Ground-state phase diagram of the 3-state Potts model on the square-octagon lattice

The infinite square-octagon lattice consists of the integer points (x, y) with exactly one coordinate divisible by 3, with metric R² = x² + y². Each site has one of 3 colours s, and H = Σ J δ(sᵢ, sⱼ), counting each pair once, with couplings labelled by symmetry class.

class | R² | example | pairs per site
1 | 1 | (1,0) to (2,0) | 1/2
2 | 2 | (1,0) to (0,1) | 1
5 | 8 | (2,0) to (0,2) | 1

Bound the ground-state energy per site, E₀, for all real J₁, J₂ and J₅.

With spatial averages P = ⟨δ(sᵢ, sⱼ)⟩, the energy per site is E = (1/2)J₁P₁ + J₂P₂ + J₅P₅. An inequality that holds in every state of a small cluster can be averaged over all the cluster's symmetry images. That makes it a linear constraint on these moments in any configuration, periodic or not. Below, a, b, c, … are the values on a cluster's sites, in order, and brackets give the classes of their pairs.

On the 4-site cluster a (2,0), b (1,0), c (0,1), d (0,2) [ab, cd in class 1; bc in 2; da in 5], one of a = b, b = c, c = d, d ≠ a must fail. Their failure rates obey 2(1 − P₁) + (1 − P₂) + (P₅) ≥ 1, or L₁ = 2 − 2P₁ − P₂ + P₅ ≥ 0.
On the 4-site cluster a (1,0), b (2,0), c (0,2), d (0,1) [ab, cd in 1; da in 2; bc in 5], one of a = b, b = c, c = d, d ≠ a must fail. Their failure rates obey 2(1 − P₁) + (1 − P₅) + (P₂) ≥ 1, or L₂ = 2 − 2P₁ + P₂ − P₅ ≥ 0.
On a (1,0), b (2,0), c (0,1), d (3,1), e (0,2), f (3,2), with [ab] for δ(a, b), add these lines, whose means follow the arrows:
  2[ab] + [ce] + [df] → 4P₁
  −2([ac] + [bd]) → −4P₂
  [af] + [be] → 2P₅
  [ef] − [cd] → 0, in a further class 6′, with R² = 9
Over 3⁶ states the least sum is −3, so L₃ = 3 + 4P₁ − 4P₂ + 2P₅ ≥ 0.
On the sites of L₃, add:
  2[ab] + [ce] + [df] → 4P₁
  [ac] + [bd] → 2P₂
  −2([af] + [be]) → −4P₅
  [cd] − [ef] → 0, in class 6′
Over 3⁶ states the least sum is −3, so L₄ = 3 + 4P₁ + 2P₂ − 4P₅ ≥ 0.

These, with the obvious P₁ ≥ 0, P₂ ≥ 0, 1 − P₂ ≥ 0, P₅ ≥ 0 and 1 − P₅ ≥ 0, enclose a polytope with 12 vertices. As E is linear, its least value at a vertex bounds E₀ from below.

vertex | k with Lₖ = 0 | P₁ | P₂ | P₅ | E
I | 1, 2 | 1 | 1 | 1 | (J₁ + 2J₂ + 2J₅)/2
II | 1, 2 | 1 | 0 | 0 | J₁/2
III | 1 | 1/2 | 1 | 0 | (J₁ + 4J₂)/4
IV | 2 | 1/2 | 0 | 1 | (J₁ + 4J₅)/4
V | – | 0 | 1 | 1 | J₂ + J₅
VI | – | 0 | 0 | 0 | 0
VII | 3 | 0 | 1 | 1/2 | (2J₂ + J₅)/2
VIII | 4 | 0 | 1/2 | 1 | (J₂ + 2J₅)/2
IX | 3 | 1/4 | 1 | 0 | (J₁ + 8J₂)/8
X | 4 | 1/4 | 0 | 1 | (J₁ + 8J₅)/8
XI | 3 | 0 | 3/4 | 0 | 3J₂/4
XII | 4 | 0 | 0 | 3/4 | 3J₅/4

Periodic structures realize these:
I: colour 1 everywhere.
II: colour 1 where x ≡ 1, 2 mod 3; otherwise colour 2 (4-site cell).
III: colour 1 where y ≡ 0, 1, 5 mod 6; otherwise colour 2 (8-site cell).
IV: colour 1 where y ≡ 0 mod 2; otherwise colour 2 (8-site cell).
V: colour 1 where x + y ≡ 0 mod 2; otherwise colour 2 (8-site cell).
VI: colour 1 at (2,0), (0,1); colour 2 at (0,−1), (1,3); otherwise colour 3, with periods (3,3), (3,−3) (8-site cell).
VII: colour 1 where x − y ≡ 1, 8 mod 9; colour 2 for 2, 4; otherwise colour 3 (12-site cell).
VIII: colour 1 where x − y ≡ 1, 5 mod 9; colour 2 for 4, 8; otherwise colour 3 (12-site cell).
IX: colour 1 at (0,−1), (−1,0), (1,0), (0,1); colour 2 at (3,−1), (2,0), (4,0), (3,1); otherwise colour 3, with periods (6,0), (0,6) (16-site cell).
X: colour 1 at (0,−1), (0,1), (2,3), (4,3); colour 2 at (2,0), (4,0), (0,2), (0,4); otherwise colour 3, with periods (6,0), (0,6) (16-site cell).
XI: colour 1 at (0,−1), (−1,0), (1,0), (0,1), (3,1); colour 2 at (0,2), (−1,3), (1,3), (0,4), (3,4); otherwise colour 3, with periods (6,0), (0,6) (16-site cell).
XII: colour 1 at (0,−1), (3,−1), (0,1), (2,3), (4,3); colour 2 at (2,0), (4,0), (0,2), (3,2), (0,4); otherwise colour 3, with periods (6,0), (0,6) (16-site cell).

As all 12 are realized, the bound is always exact. A realized vertex is a ground state wherever no adjacent vertex (in brackets) is lower, for example:
VI: J₁ ≥ 0 (II), J₂ ≥ 0 (XI), J₅ ≥ 0 (XII).
VII: J₅ ≥ 0 (V), J₁ ≥ 4J₅ (IX), J₂ + 2J₅ ≤ 0 (XI).
VIII: J₂ ≥ 0 (V), J₁ ≥ 4J₂ (X), 2J₂ + J₅ ≤ 0 (XII).
IX: J₁ ≥ 0 (III), 4J₅ ≥ J₁ (VII), J₁ + 2J₂ ≤ 0 (XI).
X: J₁ ≥ 0 (IV), 4J₂ ≥ J₁ (VIII), J₁ + 2J₅ ≤ 0 (XII).
XI: J₂ ≤ 0 (VI), J₂ + 2J₅ ≥ 0 (VII), J₁ + 2J₂ ≥ 0 (IX).
XII: J₅ ≤ 0 (VI), 2J₂ + J₅ ≥ 0 (VIII), J₁ + 2J₅ ≥ 0 (X).

The last table starts from the box in which each moment has its own range, and admits the Lₖ by cluster size. It counts the region's vertices and those that a structure realizes. The searches whose results were kept took 0.1 s.

inequalities | vertices | realized | relative volume
none | 8 | 4 | 1.22
up to 4 sites | 8 | 6 | 1.01
up to 6 sites | 12 | 12 | 1.00